22 free fermions in a floor plan of eleven rectangles

· A B · ·
· C D E F
G H I J ·
· · K · ·

The lettered columns are 2, 2, 2, 2 and 1 wide, and the rows, from the top, 2, 2, 1 and 1 high. Spinless fermions fill the lowest 22 levels λₙ of the continuum −∇² in their union, which has hard walls. Bound each level and the total energy. How sharp is Yang's inequality?

Bounds are rounded outwards (lower ones down, upper ones up). Gaps and percentages come from the printed bounds.

With area 32, the Li–Yau bound on the sum is 2π×22²/32 ≥ 95.03. Cutting the region into rectangles, and freeing each side that isn't entirely wall, lowers every level. A rectangle's levels are π² times the sum of (half-waves/length)² along x and y:

piece | size | hard on | levels/π²
ABCD | 4×4 | left, top | (1/8)² + (1/8)² = 1/32; (1/8)² + (3/8)² = 5/32; (3/8)² + (1/8)² = 5/32; (3/8)² + (3/8)² = 9/32; (1/8)² + (5/8)² = 13/32; (5/8)² + (1/8)² = 13/32; (3/8)² + (5/8)² = 17/32; (5/8)² + (3/8)² = 17/32; (1/8)² + (7/8)² = 25/32; (5/8)² + (5/8)² = 25/32; (7/8)² + (1/8)² = 25/32; too high: (3/8)² + (7/8)² = 29/32
EJ | 2×3 | bottom, top | 0 + (1/3)² = 1/9; (1/2)² + (1/3)² = 13/36; 0 + (2/3)² = 4/9; (1/2)² + (2/3)² = 25/36; too high: 0 + 1 = 1
F | 1×2 | right, bottom, top | (1/2)² + (1/2)² = 1/2; too high: (1/2)² + 1 = 5/4
G | 2×1 | left, bottom, top | too high: (1/4)² + 1 = 17/16
H | 2×1 | bottom | 0 + (1/2)² = 1/4; (1/2)² + (1/2)² = 1/2; too high: 1 + (1/2)² = 5/4
IK | 2×2 | bottom | 0 + (1/4)² = 1/16; (1/2)² + (1/4)² = 5/16; 0 + (3/4)² = 9/16; (1/2)² + (3/4)² = 13/16; too high: 1 + (1/4)² = 17/16

Hard partitions raise every level:

piece | size | levels/π²
ABCDHI | 4×5 | (1/4)² + (1/5)² = 41/400; (1/4)² + (2/5)² = 89/400; (1/2)² + (1/5)² = 29/100; (1/2)² + (2/5)² = 41/100; (1/4)² + (3/5)² = 169/400; (3/4)² + (1/5)² = 241/400; (1/2)² + (3/5)² = 61/100; (1/4)² + (4/5)² = 281/400; (3/4)² + (2/5)² = 289/400; (1/2)² + (4/5)² = 89/100; (3/4)² + (3/5)² = 369/400; 1 + (1/5)² = 26/25; (1/4)² + 1 = 17/16; 1 + (2/5)² = 29/25; (3/4)² + (4/5)² = 481/400; (1/2)² + 1 = 5/4; too high: 1 + (3/5)² = 34/25
EJ | 2×3 | (1/2)² + (1/3)² = 13/36; (1/2)² + (2/3)² = 25/36; 1 + (1/3)² = 10/9; (1/2)² + 1 = 5/4; too high: 1 + (2/3)² = 13/9
F | 1×2 | 1 + (1/2)² = 5/4; too high: 1 + 1 = 2
G, K | 2×1 | (1/2)² + 1 = 5/4; too high: 1 + 1 = 2

Crouzeix–Raviart levels μₙ on triangles of diameter at most h give 1/λₙ ≤ 1/μₙ + (0.1893h)² (Liu). This proves λ₂₆ ≥ 13, which lets the Lehmann–Goerisch method turn 25 piecewise polynomial Ritz functions into lower bounds. Level by level, there are four lower bounds and two upper ones:

n | ≥ cut | ≥ enclosing 9×6 box | ≥ Liu | ≥ Lehmann | ≤ Ritz | ≤ partitioned
1 | 0.30 | 0.39 | 0.80 | 0.81408 | 0.81409 | 1.02
2 | 0.61 | 0.76 | 1.59 | 1.60633 | 1.60634 | 2.20
3 | 1.09 | 1.21 | 2.13 | 2.14738 | 2.14740 | 2.87
4 | 1.54 | 1.37 | 2.74 | 2.75931 | 2.75933 | 3.57
5 | 1.54 | 1.58 | 3.22 | 3.24967 | 3.24969 | 4.05
6 | 2.46 | 2.19 | 3.83 | 3.86075 | 3.86077 | 4.17
7 | 2.77 | 2.22 | 4.41 | 4.45282 | 4.45284 | 5.95
8 | 3.08 | 2.58 | 4.78 | 4.82569 | 4.82571 | 6.03
9 | 3.56 | 2.95 | 5.29 | 5.35015 | 5.35018 | 6.86
10 | 4.00 | 3.04 | 6.09 | 6.16062 | 6.16065 | 6.94
11 | 4.00 | 3.32 | 6.23 | 6.31563 | 6.31567 | 7.14
12 | 4.38 | 3.56 | 6.49 | 6.57841 | 6.57846 | 8.79
13 | 4.93 | 4.14 | 7.21 | 7.30752 | 7.30758 | 9.11
14 | 4.93 | 4.41 | 7.83 | 7.95156 | 7.95171 | 10.27
15 | 5.24 | 4.50 | 8.21 | 8.35307 | 8.35322 | 10.49
16 | 5.24 | 4.66 | 8.68 | 8.80849 | 8.80868 | 10.97
17 | 5.55 | 4.87 | 9.70 | 9.87448 | 9.87518 | 11.45
18 | 6.85 | 5.48 | 9.80 | 10.01122 | 10.01171 | 11.87
19 | 7.71 | 5.48 | 10.02 | 10.22497 | 10.22541 | 12.34
20 | 7.71 | 5.51 | 10.46 | 10.67119 | 10.67189 | 12.34
21 | 7.71 | 6.24 | 10.86 | 11.06071 | 11.06191 | 12.34
22 | 8.01 | 6.33 | 11.08 | 11.29544 | 11.29674 | 12.34

Below, bracketing sums the cut and partitioned columns, and the finer Liu row and the last row sum theirs. The other rows are separate runs. Rows with a polynomial degree use Lehmann–Goerisch and Ritz, on meshes that are plain or graded towards the re-entrant corners. Liu's totals are compared with the last upper bound.

method | size | total ≥ | total ≤ | gap/upper | time
bracketing | 6 and 5 pieces | 93 | 174 | 47% | –
Liu, h = 0.71 | 426 edges | 117.7 | – | 18% | 70 ms
Liu, h = 0.18 | 7176 edges | 141.4 | – | 1.6% | 1.2 s
degree 2 | 123 functions | no bound, as Ritz value 25 is 14.66 | 153.6 | – | 10 ms
degree 3 | 298 functions | 135.7 | 144.7 | 6.2% | 50 ms
degree 3, graded | 808 functions | 138.9 | 144.3 | 3.7% | 80 ms
degree 5, graded | 3776 functions | 143.6794 | 143.6852 | 0.0040% | 0.4 s

In the plane, Yang's second inequality limits each level to three times the mean of those before it. For n = 2 to 22, the Ritz values make that at most 2.45, 3.64, 4.57, 5.50, 6.35, 7.22, 8.10, 8.90, 9.69, 10.6, 11.4, 12.1, 12.8, 13.6, 14.4, 15.2, 16.0, 16.8, 17.5, 18.2, 19.0. It comes closest at n = 2, where Lehmann's bound is 66% of the limit.